A one-dimensional complex A₂BC with contact forces

The real line holds two bosons A of mass 1 and charge −1, one particle B of mass 3 and charge −1 and one particle C of mass 5 and charge 6. H = Σpᵢ²/2mᵢ + Σgᵢⱼδ(xᵢ − xⱼ) over six pairs (ħ = 1), with the charges' products g(AA) = 1, g(AB) = 1, g(AC) = −6 and g(BC) = −6. Is A₂BC stable, and where is the bottom E of its spectrum?

Decimal bounds, including those on the margin of stability, are rounded outwards (lower ones down, upper ones up). Percentages come from the printed bounds.

A pair of reduced mass μ has the cusp exp(−κ|x|), with κ = −μg: κ(AA) = −1 × 1/2 = −1/2, κ(AB) = −1 × 3/4 = −3/4, κ(AC) = 6 × 5/6 = 5 and κ(BC) = 6 × 15/8 = 45/4. So AC is bound at −½ × 5 × 6 = −15 and BC is bound at −½ × 45/4 × 6 = −135/4.

Hall–Post: the internal kinetic energy is the sum of the pairs' relative ones with weights (mᵢ + mⱼ)/10, and each weight divides that pair's energy. Dropping the AA and AB repulsion leaves E ≥ −2 × 15/(3/5) − (135/4)/(4/5) = −1475/16 = −92.1875.

Barta: E is at least the least Hψ/ψ of any positive ψ. The product ψ of the six cusps cancels every δ, and decays in each gap at the rate a = Σκ of the pairs spanning it. With vᵢ = −∂ᵢ ln ψ/mᵢ, the six orderings up to reflection have
ordering | a | v | Hψ/ψ = −Σ½mv² | probability, rounded to sum to 1
AABC | 15/4, 17/2, 85/4 | −15/4, −19/4, −17/4, 17/4 | −225/32 − 361/32 − 867/32 − 1445/32 = −1449/16 | 0.1189
AACB | 15/4, 17/2, 39/4 | −15/4, −19/4, −1/4, 13/4 | −225/32 − 361/32 − 5/32 − 507/32 = −549/16 | 0.2591
ABAC | 15/4, 15, 85/4 | −15/4, −15/4, −25/4, 17/4 | −225/32 − 675/32 − 625/32 − 1445/32 = −1485/16 | 0.0674
ABCA | 15/4, 15, 15/4 | −15/4, −15/4, 9/4, 15/4 | −225/32 − 675/32 − 405/32 − 225/32 = −765/16 | 0.3818
ACAB | 15/4, 15, 39/4 | −15/4, −9/4, 21/4, 13/4 | −225/32 − 405/32 − 441/32 − 507/32 = −789/16 | 0.1469
BAAC | 39/4, 15, 85/4 | −13/4, −21/4, −25/4, 17/4 | −507/32 − 441/32 − 625/32 − 1445/32 = −1509/16 | 0.0259
The least value, in BAAC, proves E ≥ −1509/16 = −94.3125. The probabilities go as 1/Πa, and averaging with their unrounded values gives E ≤ −70657/1312 ≤ −53.8544.

The v need not be a gradient. Squaring ∂ᵢ + mᵢvᵢ proves E ≥ −max Σ½mv² whenever the separation speeds of two neighbours, before and after their exchange, add up to at least −2g: −2 for AA, −2 for AB, 12 for AC and 12 for BC. The optimum rounds to this, with v reversed and negated in mirror images.
ordering | v | Σ½mv²
AABC | −2.96, −3.96, −3.29, 3.35 | 56.514
AACB | −4.36, −5.36, −0.8, 4.56 | 56.66
ABAC | −2.76, −2.73, −5.4, 3.28 | 56.46415
ABCA | −4.03, −3.92, 2.08, 5.4 | 56.56605
ACAB | −5.49, −1.99, 5.45, 3.34 | 56.55495
BAAC | −2.23, −4.26, −5.26, 3.24 | 56.61095
In ABCA, for instance, AB has 0.11 − 2.11 = −2 with BACA, BC has 6 + 6 = 12 with ACBA and CA has 3.32 + 8.68 = 12 with ABAC. Hence E ≥ −56.66.

For an upper bound, let the rate in a gap depend freely on the two groups that it separates: a = 4.3 for A–ABC, 11.2 for B–A₂C, 19.4 for C–A₂B, 9 for A₂–BC and 15.3 for AB–AC.
ordering | probability, rounded to sum to 1 | v | Σ½mv² | contacts Σga
AABC | 0.1385 | −4.3, −4.7, −52/15, 3.88 | 75.95 | 4.3 + 9 − 116.4 = −103.1
AACB | 0.2399 | −4.3, −4.7, −0.44, 56/15 | 41.68 | 4.3 − 54 − 67.2 = −116.9
ABAC | 0.0815 | −4.3, −11/3, −4.1, 3.88 | 75.45 | 4.3 + 15.3 − 116.4 = −96.8
ABCA | 0.3676 | −4.3, −11/3, 2.2, 4.3 | 50.76 | 4.3 − 91.8 − 25.8 = −113.3
ACAB | 0.1412 | −4.3, −2.2, 4.1, 56/15 | 50.66 | −25.8 − 91.8 + 11.2 = −106.4
BAAC | 0.0313 | −56/15, −4.1, −4.1, 3.88 | 75.35 | 11.2 + 15.3 − 116.4 = −89.9
The unrounded entries give E ≤ −54.8635, and sums of 3, 8 and 24 such functions, with identical particles told apart and then symmetrized, give −55.0470, −55.4130 and −55.4983 (1.1 s).

Against E ≤ −55.4983, relative gaps are 66% for Hall–Post, 70% for Barta and 1.9% for the unrounded v, whose bound is −56.5664 (10 ms). Dropping the AA repulsion lowers that to −58.672. Dropping the AB repulsion lowers that to −62.804. Uncertified, the optimum's multipliers (and the trial state) give probability 0.330 (0.355) to ABCA, 0.212 (0.229) to AACB and 0.173 (0.155) to AABC, the trial state's three likeliest orderings, while ⟨δ⟩ is 1.92 (2.07) for AA, 2.82 (3.07) for AB, 4.56 (4.44) for AC and 10.99 (11.00) for BC.

The same bound on the fragments gives thresholds of at least −46.1657 for A + ABC, −135/4 for A₂ + BC, at least −27.8818 for B + A₂C, −15 for AB + AC and 0 for C + A₂B. So A₂BC is stable, by at least 9.3326, or about 17% of |E|.